Rydberg blockade on a 12-site patch of the square lattice, at detuning Δ = 2

12 atoms sit on a square grid of spacing 1 (dots are empty):
  .  1  2  .
  3  4  5  6
  7  8  9 10
  . 11 12  .
A radius of 1.2 blockades 16 pairs: 1–2, 1–4, 2–5, 3–4, 3–7, 4–5, 4–8, 5–6, 5–9, 6–10, 7–8, 8–9, 8–11, 9–10, 9–12, 11–12. No such pair may be doubly excited. In units of half the Rabi frequency, H = −Σ σˣᵢ − Δk on the allowed configurations, where k counts excited atoms and Δ = 2. Bound the lowest energy E₀.

Bounds, including those on Hψ/ψ, ⟨k⟩ and the cliques' levels, are rounded outwards (lower ones down, upper ones up). Widths come from the printed bounds.

Keeping the blockade only inside the cliques {1,2}, {3,4}, {5,6}, {7,8}, {9,10}, {11,12} enlarges the space, which can only lower the energy. Each clique is then a superatom whose drive grows as √size, with lowest level −(2 + √(4 + 4×2))/2 > −2.733, so E₀ ≥ −6×2.733 = −16.398.

Off-diagonal elements are ≤ 0, so E₀ ≥ min Hψ/ψ for any ψ > 0 (Barta). The N(k) configurations with k excitations leave at most F(k) atoms free to be excited. Take ψ = 1.36ᵏ. Then Hψ/ψ (last column) is lowest for an excited set that leaves the most free:
k | N | such a set | its free atoms | F | −k/1.36 − 2k − 1.36F ≥
0 | 1 | {} | {1…12} | 12 | −16.32
1 | 12 | {1} | {3,5…12} | 9 | −14.98
2 | 50 | {1,3} | {5,6,8…12} | 7 | −15
3 | 92 | {1,5,10} | {3,7,8,11,12} | 5 | −15.01
4 | 76 | {1,3,5,10} | {8,11,12} | 3 | −15.03
5 | 24 | {1,3,5,8,10} | {12} | 1 | −15.04
6 | 2 | {1,3,5,8,10,12} | {} | 0 | −16.42
So this ψ gives E₀ ≥ −16.42. From above, ψ = 2.4ᵏ weights the rows by N×5.76ᵏ ≈ 1, 69.1, 1659, 17,581, 83,657, 152,168, 73,041. The unrounded weights give ⟨k⟩ ≥ 4.844, so E₀ ≤ −(2 + 2/2.4)⟨k⟩ ≤ −13.72.

Now let ψ be any function of k. Barta gives E₀ ≥ −15.25 if every ratio r(k) = ψ(k+1)/ψ(k) has F(k)r(k) ≤ 15.25 − 2k − k/r(k−1). Rounding each down:
  r(0) = 15.25/12 → 1.27
  r(1) = (15.25 − 2 − 1/1.27)/9 → 1.384
  r(2) = (15.25 − 4 − 2/1.384)/7 → 1.4
  r(3) = (15.25 − 6 − 3/1.4)/5 → 1.421
  r(4) = (15.25 − 8 − 4/1.421)/3 → 1.478
  r(5) = (15.25 − 10 − 5/1.478)/1 → 1.867
and finally 15.25 − 12 − 6/1.867 ≈ 0.036 ≥ 0. This is a tridiagonal eigenproblem with squared off-diagonals (k+1)F(k) = 12, 18, 21, 20, 15, 6. Rayleigh's upper bound replaces F(k) by its mean (k+1)N(k+1)/N(k), giving 12, 2²×50/12 ≈ 16.7, 3²×92/50 ≈ 16.6, 4²×76/92 ≈ 13.2, 5²×24/76 ≈ 7.89, 6²×2/24 ≈ 3.00.

Barta's and Rayleigh's bounds, each optimized separately, with parameters counted after symmetry and widths relative to the 2.5229 that driving provably gains below −12:
  ψ(k), from the two tridiagonal eigenvalues (6 parameters): [−15.2417, −13.8383], 56%
  a factor per excited atom (2 parameters): [−16.3924, −14.0085], 94%
  × a function of k (7 parameters): [−15.2417, −14.0292], 48%
  × a factor per free atom (9 parameters): [−14.6554, −14.4617], 7.7%
  × pair factors at distance 2 in the blockade graph (12 parameters): [−14.6535, −14.4703], 7.3%
  eigenvector (all 257 configurations): [−14.5230, −14.5229]

Elsewhere ψ(k) gives [−2.61, −2.52] at Δ = −4, [−7.80, −6.88] at Δ = 0 and [−120.31, −120.15] at Δ = 20. For large Δ the ends approach −6Δ − 6/Δ and −6Δ − 3.00/Δ.